LiH³⁺ at a bond length of 0.4: bounding the mean distance from the nucleus of charge 3 from both sides by a moment bootstrap

An electron moves around two fixed nuclei on the z axis: A, of charge 3, at z = −0.2, and B, of charge 1, at z = 0.2. Its distances are a from A and b from B. E is the ground-state energy. In atomic units, without the constant Coulomb energy between A and B,
  H = −∇²/2 + V, with V = −3/a − 1/b.
Take it as known from a trial state that E ≤ −6.66863. The trial state's other means are not bounds, however. The task is to bound the mean distance from the nucleus of charge 3 in the exact state, without a basis set.

The configurations are |a − b| ≤ 0.4 ≤ a + b. Let c = (a² + b² − 0.16)/(2ab), the cosine of the angle between the directions to A and B. The lowest state is unique and has no nodes, so it is a function of a and b. With Δ = ∇²,
  |∇a|² = 1, |∇b|² = 1, ∇a·∇b = c, Δa = 2/a, Δb = 2/b.
The quantity to bound is the mean of O = a. In the trial state, which comes from a large variational calculation, this mean is about 0.450 (computed).

Let ψ be the lowest state, ⟨X⟩ the mean of X with weight |ψ|², and g = ∇ ln ψ. For any function f, ⟨f(H − E)⟩ = 0, which after integrating by parts reads
  ⟨f|g|²/2 + f(V − E) − Δf/4⟩ = 0.
For any vector field Y, integrating by parts gives
  ⟨Y·g + div Y/2⟩ = 0,
where div(h∇v) = ∇h·∇v + hΔv. Here Y and ∇f must stay bounded near the charges, have no jumps, and grow at most like a power, so that no boundary term is left. The bootstrap keeps a few of these identities, forgets that they come from a wave function, and allows any probability distribution of the configuration and of g that satisfies them. The bound is the most extreme mean of any allowed distribution. An identity that this distribution already satisfies can't improve it alone. One that it violates may not either, if other distributions tie with it. To prove a bound, add the identities with multipliers, so that f and Y become sums. Completing the square in g gives
  ⟨f(V − E) − Δf/4 + div Y/2 − |Y|²/(2f)⟩ ≤ 0, provided that f ≥ 0.
As f ≥ 0, this stays true with E raised to −6.66863. Call the function in these brackets U. Then if O + U ≥ C everywhere, ⟨O⟩ ≥ C, and if O − U ≤ C everywhere, ⟨O⟩ ≤ C. “Proved” means that this was verified rigorously for all configurations by Bernstein subdivision. Proved bounds are rounded outwards. Limits are for ε → 0⁺, and a vanishing probability can still add to a mean that is large there. The distributions are rounded, so they meet even the kept identities only to within about 3% of their terms.

Each round scans a list of 27 simple identities for single additions, taking each f with its matching Y. It also looks for groups, by adding all the identities up to some degree and, if they gain, dropping the least useful in turn. It sets aside additions that gain too little, are numerically doubtful, or would bring more than 6 new identities or 14 in all. Of the rest it keeps the one with the largest estimate of ln(old gap/new gap)/(n + 1), even if another has a better bound. Here n is the number of identities added, and the gap is to the trial state's mean of O. Any other additions shown are picked afterwards, and only if their bounds are worse and don't nearly tie. The tests on the distributions also come afterwards, and play no part in the choice.

First the lower bound. Start with (1), (2) and (3):
  (1) f = 1: ⟨|g|²⟩/2 − 3⟨1/a⟩ − ⟨1/b⟩ − E = 0.
  (2) Y = ∇a: ⟨∇a·g⟩ + ⟨1/a⟩ = 0.
  (3) Y = ∇b: ⟨∇b·g⟩ + ⟨1/b⟩ = 0.
With f = 0.02 and Y = 0.09∇a + 0.02∇b, ⟨O⟩ ≥ 0.17 is proved.
The allowed distribution with the smallest ⟨O⟩ is about this one (computed), which no wave function has:
  probability 1 at a = 0.178, b = 0.578 (on the axis, on the side of A), with g = −4.5∇a − ∇b
  probability 3.9ε at a = 0.4 + ε, b = ε (at B), with g = −4.5∇a − ∇b

Round 1. Some of the candidate identities, tested on this distribution with E = −6.66863:
  (4) f = b: ⟨b|g|²⟩/2 − ⟨1/b⟩/2 − 1 − 3⟨b/a⟩ − E⟨b⟩ = 0.
    Here the left side is 8.74 − 2.82 − 1.00 − 9.74 + 3.85 ≈ −0.97.
  (5) Y = b∇a: ⟨b∇a·g⟩ + ⟨b/a⟩ + ⟨c⟩/2 = 0.
    Here the left side is −3.18 + 3.25 + 0.50 ≈ 0.57.
  (6) f = a: ⟨a|g|²⟩/2 − ⟨1/a⟩/2 − 3 − ⟨a/b⟩ − E⟨a⟩ = 0.
    Here the left side is 2.69 − 2.81 − 3.00 − 1.87 + 1.19 ≈ −3.80.
  (7) Y = a∇a: ⟨a∇a·g⟩ + 3/2 = 0.
    Here the left side is −0.98 + 1.50 ≈ 0.52.
  (8) Y = a∇b: ⟨a∇b·g⟩ + ⟨a/b⟩ + ⟨c⟩/2 = 0.
    Here the left side is −0.98 + 1.87 + 0.50 ≈ 1.39.
  (9) f = b²: ⟨b²|g|²⟩/2 − 3/2 − 3⟨b²/a⟩ − ⟨b⟩ − E⟨b²⟩ = 0.
    Here the left side is 5.05 − 1.50 − 5.63 − 0.58 + 2.23 ≈ −0.43.
  (10) Y = b²∇a: ⟨b²∇a·g⟩ + ⟨b²/a⟩ + ⟨bc⟩ = 0.
    Here the left side is −1.84 + 1.88 + 0.58 ≈ 0.62.
  (11) Y = b²∇b: ⟨b²∇b·g⟩ + 2⟨b⟩ = 0.
    Here the left side is −1.84 + 1.16 ≈ −0.68.
  (12) Y = b∇b: ⟨b∇b·g⟩ + 3/2 = 0.
    Here the left side is −3.18 + 1.50 ≈ −1.68.
Adding identities to those kept so far would give (computed):
  (4), (5) and (6): ⟨O⟩ ≥ 0.351
  (6), (7) and (8): ⟨O⟩ ≥ 0.282
  (9), (10) and (11): ⟨O⟩ ≥ 0.248
  (4), (5) and (12): ⟨O⟩ ≥ 0.335
Keep (4), (5) and (6). Leaving one of them out would give, for example (computed):
  (4) and (5) alone: ⟨O⟩ ≥ 0.279
  (4) and (6) alone: ⟨O⟩ ≥ 0.206
With f = 0.0796 − 0.044a + 0.15b and Y = (0.17 + 0.6b)∇a + 0.144∇b, ⟨O⟩ ≥ 0.349 is proved.
The allowed distribution with the smallest ⟨O⟩ is about this one (computed), which no wave function has:
  probability 0.59 at a = 0.257, b = 0.657 (on the axis, on the side of A), with g = −3.38∇a − 0.86∇b
  probability 0.22 at a = 0.532, b = 0.132 (on the axis, on the side of B), with g = −3.28∇a − 1.89∇b
  probability 0.19 at a = 0.155, b = 0.245 (between A and B, on the side of A), with g = −2.89∇a − 1.31∇b
  probability 0.053ε at a = 1/ε + 0.4, b = 1/ε (far away, on the axis, on the side of B), with g = −5.66∇a

Round 2. Some of the candidate identities, tested on this distribution with E = −6.66863:
  (13) f = a²: ⟨a²|g|²⟩/2 − 3/2 − ⟨a²/b⟩ − 3⟨a⟩ − E⟨a²⟩ = 0.
    Here the left side tends to +∞.
  (14) Y = a²∇b: ⟨a²∇b·g⟩ + ⟨a²/b⟩ + ⟨ac⟩ = 0.
    Here the left side tends to −∞.
  (12) as above.
    Here the left side is −2.02 + 1.50 ≈ −0.52.
  (15) f = ab: ⟨ab|g|²⟩/2 − ⟨a/b⟩/2 − ⟨b/a⟩/2 − ⟨a⟩ − 3⟨b⟩ − ⟨c⟩/2 − E⟨ab⟩ = 0.
    Here the left side tends to +∞.
  (16) Y = ab∇a: ⟨ab∇a·g⟩ + 3⟨b⟩/2 + ⟨ac⟩/2 = 0.
    Here the left side tends to −∞.
  (17) Y = ab∇b: ⟨ab∇b·g⟩ + 3⟨a⟩/2 + ⟨bc⟩/2 = 0.
    Here the left side tends to −∞.
  (7) as above.
    Here the left side is −1.59 + 1.50 ≈ −0.09.
  (18) Y = a²∇a: ⟨a²∇a·g⟩ + 2⟨a⟩ = 0.
    Here the left side tends to −∞.
Adding identities to those kept so far would give (computed):
  (12): ⟨O⟩ ≥ 0.360
  (15), (16) and (17): ⟨O⟩ ≥ 0.383
  (7): ⟨O⟩ ≥ 0.361
  (13), (14) and (18): ⟨O⟩ ≥ 0.388
Keep (13), (14) and (18). Leaving one of them out would give, for example (computed):
  (13) and (14) alone: ⟨O⟩ ≥ 0.375
  (13) and (18) alone: ⟨O⟩ ≥ 0.364
With f = 0.1367 − 0.104a + 0.124b + 0.014a² and Y = (0.347 + 0.4b − 0.3a²)∇a + (0.127 + 0.25a²)∇b, ⟨O⟩ ≥ 0.386 is proved.
The allowed distribution with the smallest ⟨O⟩ is about this one (computed), which no wave function has:
  probability 0.453 at a = 0.417, b = 0.817 (on the axis, on the side of A), with g = −3.15∇a − 0.87∇b
  probability 0.15 at a = 0.29, b = 0.11 (between A and B, on the side of B), with g = −3.01∇a − 1.22∇b
  probability 0.14 at a = 0.09, b = 0.49 (on the axis, on the side of A), with g = −2.87∇a − 0.69∇b
  probability 0.13 at a = 0.379, b = 0.354 (on the side of B), with g = −3.11∇a − 1.14∇b
  probability 0.097 at a = 0.84, b = 0.44 (on the axis, on the side of B), with g = −2.74∇a − 2.67∇b
  probability 0.03 at a = 0.36, b = 0.3 (on the side of B), with g = −3.1∇a − 1.15∇b
  probability 0.0047ε² at a = 1/ε, b = 1/ε + 0.4 (far away, on the axis, on the side of A), with g = 21.4∇a − 17.9∇b

Round 3. Some of the candidate identities, tested on this distribution with E = −6.66863:
  (7) as above.
    Here the left side is −1.54 + 1.50 ≈ −0.04.
  (16) as above.
    Here the left side is −0.902 + 0.829 + 0.131 ≈ 0.058.
  (12) as above.
    Here the left side is −2.06 + 1.50 ≈ −0.56.
  (8) as above.
    Here the left side is −1.31 + 1.01 + 0.30 ≈ 0.00.
Adding identities to those kept so far would give (computed):
  (7): ⟨O⟩ ≥ 0.395
  (16): ⟨O⟩ ≥ 0.389
  (12): ⟨O⟩ ≥ 0.405
  (8): no gain (meaning under about 1% of what is left to gain)
  (7) and (12): ⟨O⟩ ≥ 0.423
Keep (7) and (12). With f = 0.2995 − 0.311a + 0.116b + 0.04a² and Y = (0.6698 − 0.7a + 0.54b + 0.05a²)∇a + (0.25 − 0.1b − 0.04a²)∇b, ⟨O⟩ ≥ 0.421 is proved.
The allowed distribution with the smallest ⟨O⟩ is about this one (computed), which no wave function has:
  probability 0.56 at a = 0.295, b = 0.416 (on the side of A), with g = −2.67∇a − 0.79∇b
  probability 0.29 at a = 0.71, b = 0.87 (on the side of A), with g = −3.34∇a − 0.71∇b
  probability 0.1 at a = 0.463, b = 0.133 (on the side of B), with g = −2.39∇a − 1.27∇b
  probability 0.048 at a = 0.06, b = 0.46 (on the axis, on the side of A), with g = −2.62∇a − 0.61∇b
  probability 0.002 at a = 1.6, b = 1.2 (on the axis, on the side of B), with g = −7.49∇a − 0.63∇b

Round 4. Some of the candidate identities, tested on this distribution with E = −6.66863:
  (8) as above.
    Here the left side is −1.23 + 0.99 + 0.30 ≈ 0.06.
  (9) as above.
    Here the left side is 2.36 − 1.50 − 2.44 − 0.52 + 2.21 ≈ 0.11.
  (10) as above.
    Here the left side is −1.22 + 0.81 + 0.35 ≈ −0.06.
  (11) as above.
    Here the left side is −1.05 + 1.05 ≈ 0.00.
  (17) as above.
    Here the left side is −0.841 + 0.635 + 0.176 ≈ −0.030.
Adding identities to those kept so far would give (computed):
  (8): ⟨O⟩ ≥ 0.4251
  (11): no gain
  (17): ⟨O⟩ ≥ 0.4251
  (9), (10) and (11): ⟨O⟩ ≥ 0.4303
Keep (9), (10) and (11). Leaving one of them out would give, for example (computed):
  (9) and (10) alone: ⟨O⟩ ≥ 0.4259
  (9) and (11) alone: ⟨O⟩ ≥ 0.4282
With f = 0.40527 − 0.307a + 0.071b + 0.037a² + 0.006b² and Y = (0.903 − 0.7a + 0.7b + 0.03a² − 0.2b²)∇a + (0.3307 − 0.29b + 0.008a² + 0.12b²)∇b, ⟨O⟩ ≥ 0.429 is proved.

Now the upper bound. Start with (1), (2) and (3).
No bound is found with these alone, so the search first adds (13), (14) and (18).
With f = 0.0093 + 0.302a² and Y = (0.028 + 0.8a²)∇a + (0.0094 + 0.302a²)∇b, ⟨O⟩ ≤ 0.4666 is proved.
The allowed distribution with the largest ⟨O⟩ is about this one (computed), which no wave function has:
  probability 0.474 at a = 0.6, b = 1 (on the axis, on the side of A), with g = −2.68∇a − ∇b
  probability 0.23 at a = 0.19, b = 0.22 (on the side of A), with g = −2.82∇a − ∇b
  probability 0.11 at a = 0.616, b = 0.216 (on the axis, on the side of B), with g = −2.68∇a − ∇b
  probability 0.074 at a = 0.08, b = 0.48 (on the axis, on the side of A), with g = −2.95∇a − 1.01∇b
  probability 0.057 at a = 0.58, b = 0.18 (on the axis, on the side of B), with g = −2.68∇a − ∇b
  probability 0.055 at a = 0.5, b = 0.9 (on the axis, on the side of A), with g = −2.69∇a − ∇b

Round 1. Some of the candidate identities, tested on this distribution with E = −6.66863:
  (8) as above.
    Here the left side is −1.47 + 1.02 + 0.28 ≈ −0.17.
  (12) as above.
    Here the left side is −2.11 + 1.50 ≈ −0.61.
Adding identities to those kept so far would give (computed):
  (8): ⟨O⟩ ≤ 0.4634
  (12): ⟨O⟩ ≤ 0.4618
Keep (12). With f = 0.03686 + 0.269a² and Y = (0.1106 + 0.63a²)∇a + (0.0255 − 0.02b + 0.34a²)∇b, ⟨O⟩ ≤ 0.4621 is proved.
The allowed distribution with the largest ⟨O⟩ is about this one (computed), which no wave function has:
  probability 0.65 at a = 0.29, b = 0.4 (on the side of A), with g = −2.75∇a − 0.77∇b
  probability 0.2 at a = 0.77, b = 1.17 (on the axis, on the side of A), with g = −2.47∇a − 1.04∇b
  probability 0.15 at a = 0.78, b = 0.38 (on the axis, on the side of B), with g = −2.46∇a − 1.12∇b
  probability 0.53ε at a = ε, b = 0.4 + ε (at A), with g = −3∇a − 0.47∇b
  probability 0.21ε at a = 0.4 + ε, b = ε (at B), with g = −2.65∇a − ∇b

Round 2. Some of the candidate identities, tested on this distribution with E = −6.66863:
  (4) as above.
    Here the left side is 3.07 − 1.20 − 1.00 − 4.46 + 3.67 ≈ 0.08.
  (7) as above.
    Here the left side is −1.53 + 1.50 ≈ −0.03.
  (8) as above.
    Here the left side is −1.29 + 0.99 + 0.29 ≈ −0.01.
  (10) as above.
    Here the left side is −1.35 + 0.83 + 0.39 ≈ −0.13.
  (15) as above.
    Here the left side is 1.76 − 0.50 − 0.74 − 0.46 − 1.65 − 0.29 + 2.00 ≈ 0.12.
  (16) as above.
    Here the left side is −1.02 + 0.83 + 0.17 ≈ −0.02.
  (6) as above.
    Here the left side is 2.61 − 1.61 − 3.00 − 0.99 + 3.06 ≈ 0.07.
  (5) as above.
    Here the left side is −1.81 + 1.49 + 0.29 ≈ −0.03.
Adding identities to those kept so far would give (computed):
  (4), (7), (8), (10), (15) and (16): ⟨O⟩ ≤ 0.4548
  (6), (7) and (8): ⟨O⟩ ≤ 0.4605
  (8): ⟨O⟩ ≤ 0.4617
  (5): ⟨O⟩ ≤ 0.4613
  (7): ⟨O⟩ ≤ 0.4612
Keep (4), (7), (8), (10), (15) and (16). Leaving one of them out would give, for example (computed):
  (4), (7), (8), (10) and (15) alone: ⟨O⟩ ≤ 0.4574
  (4), (7), (8), (10) and (16) alone: ⟨O⟩ ≤ 0.4558
With f = 0.0851 − 0.043b + 0.1995a² + 0.1ab and Y = (0.2377 − 0.2a + 0.5a² + 0.5ab − 0.08b²)∇a + (0.035 + 0.15a − 0.06b + 0.143a²)∇b, ⟨O⟩ ≤ 0.455 is proved.
One more round was tried, but did not end in a better proved bound.

Together, 0.429 ≤ ⟨O⟩ ≤ 0.455.